Bound states of a tree with eight attractive vertices and four leads

The wires are AB, BE, CD, FH, GI, IJ of length 1; AC, DF, FG of length 2. Half-infinite leads start at C, D, E and H. A continuous ψ has the energy ∫ψ′² + Σαψ(vertex)², with α = −3/2 at A, G and J; α = −1/2 at B, D, E, H and I; α = 0 at C and F. Count the levels λ = −κ² below the continuum, and bound them.

Bounds on λ and κ are rounded outwards (lower ones down, upper ones up), and for the supersolution κ coth κℓ is rounded down and κ/sinh κℓ up. Percentages and factors come from the printed bounds, and are rounded up.

For given vertex values, named after the vertices, the least energy is approached with ψ linear on the wires and nearly constant on the leads:

3B²/2 + 3C²/2 + D² + E²/2 + 2F² + H²/2 + 3I²/2 − J²/2 − 2AB − AC − 2BE − 2CD − DF − FG − 2FH − 2GI − 2IJ
= (1/2)(E − 2B)² − (1/2)(B + 2A)² + 2(A − C/4)² + (11/8)(C − 8D/11)² + (3/11)(D − 11F/6)² + (1/2)(H − 2F)² − (11/12)(F + 6G/11)² + (3/11)(G − 11I/3)² − (13/6)(I + 6J/13)² − (1/26)J².

With four negative squares, there are exactly four negative levels.

Cutting every wire at its midpoint lowers all levels, and forcing ψ = 0 at a vertex's neighbours raises the lowest. Either way, each attractive vertex is left at the centre of a star, whose κ solves one equation.

vertex | cut star | pinned star
A, G | κ[tanh(κ/2) + tanh(κ)] = 3/2, κ ≤ 1.133 | unbound: Σ1/ℓ = 3/2 ≥ 3/2
B, I | κ[2 tanh(κ/2)] = 1/2, κ ≤ 0.723 | unbound: Σ1/ℓ = 2 ≥ 1/2
D | κ[1 + tanh(κ/2) + tanh(κ)] = 1/2, κ ≤ 0.336 | unbound: Σ1/ℓ = 3/2 ≥ 1/2
E, H | κ[1 + tanh(κ/2)] = 1/2, κ ≤ 0.416 | unbound: Σ1/ℓ = 1 ≥ 1/2
J | κ[tanh(κ/2)] = 3/2, κ ≤ 1.981 | κ[coth(κ)] = 3/2, κ ≥ 1.28

So −3.93 ≤ λ₁ ≤ −1.63.

For given vertex values, the least energy plus κ²∫ψ² is a quadratic form. Its matrix Q has the diagonal α + κ×(leads) + Σκ coth κℓ and the off-diagonals −κ/sinh κℓ. At κ = 1.54, (κ coth κℓ, κ/sinh κℓ) is (1.688, 0.693) for ℓ = 1; (1.546, 0.142) for ℓ = 2. Rounded down and applied to (1, 1, 1, 1, 1, 1, 6, 1, 14, 52), Q gives

A: 1.734×1 − 0.693×1 − 0.142×1 = 0.899
B: 2.876×1 − 0.693×(1 + 1) = 1.49
C: 4.774×1 − 0.142×1 − 0.693×1 = 3.939
D: 4.274×1 − 0.693×1 − 0.142×1 = 3.439
E: 2.728×1 − 0.693×1 = 2.035
F: 4.780×1 − 0.142×(1 + 6) − 0.693×1 = 3.093
G: 1.734×6 − 0.142×1 − 0.693×14 = 0.56
H: 2.728×1 − 0.693×1 = 2.035
I: 2.876×14 − 0.693×(6 + 52) = 0.07
J: 0.188×52 − 0.693×14 = 0.074

Such a positive vector with no negative row (a supersolution) makes Q positive semidefinite, so λ₁ ≥ −2.3716. In general Q has one negative pivot for each level below −κ². Take the pivots from A to J.

At κ = 1.537 they are 1.73, 2.59, 4.75, 4.17, 2.54, 4.77, 1.73, 2.62, 2.59, 0.00084, and at 1.536 the negative one is J's −0.00026, so −2.3624 ≤ λ₁ ≤ −2.3592.
At κ = 0.826 they are 0.607, 0.616, 2.37, 2.10, 0.0014, 1.74, 0.544, 1.03, 0.390, −2.33, and at 0.825 the negative ones are E's −0.017 and J's −1.9, so −0.6823 ≤ λ₂ ≤ −0.6806.
At κ = 0.583 they are 0.319, −1.08, 3.21, 1.62, 1.62, 2.42, 0.252, 0.727, −2.30, 0.00028, and at 0.582 the negative ones are B's −1.1, I's −2.3 and J's −0.0044, so −0.3399 ≤ λ₃ ≤ −0.3387.
At κ = 0.00389 they are 1.5×10⁻⁵, −66083, 1.88, 0.472, 0.221, 1.11, −0.225, 0.504, −2.00, 5.5×10⁻⁶, and at 0.00388 the negative ones are B's −66424, G's −0.23, I's −2.0 and J's −0.00010, so −0.000015133 ≤ λ₄ ≤ −0.000015054.

Against those upper bounds, κ² of the deepest cut stars overstates the binding energies by at most 67%, 89%, a factor of 3.8 and a factor of 34724, and the supersolution, with κ set just above the numerical ground state's, overstates the first by at most 0.53%.

With R the inverse of the zero-energy form's matrix, changing one α by −1/Rᵥᵥ makes that form singular, and a level passes through zero.

vertex | α | Rᵥᵥ | the count becomes
A | −3/2 | −2 | 3 for α ≥ −1
B | −1/2 | −10 | 3 for α ≥ −2/5
C | 0 | −40 | 3 for α ≥ 1/40 ≈ 0.0250
D | −1/2 | −77 | 3 for α ≥ −75/154 ≈ −0.487
E | −1/2 | −38 | 3 for α ≥ −9/19 ≈ −0.474
F | 0 | −24 | 3 for α ≥ 1/24 ≈ 0.0417
G | −3/2 | −77 | 3 for α ≥ −229/154 ≈ −1.49
H | −1/2 | −94 | 3 for α ≥ −23/47 ≈ −0.489
I | −1/2 | −6 | 3 for α ≥ −1/3
J | −3/2 | −26 | 3 for α ≥ −19/13 ≈ −1.46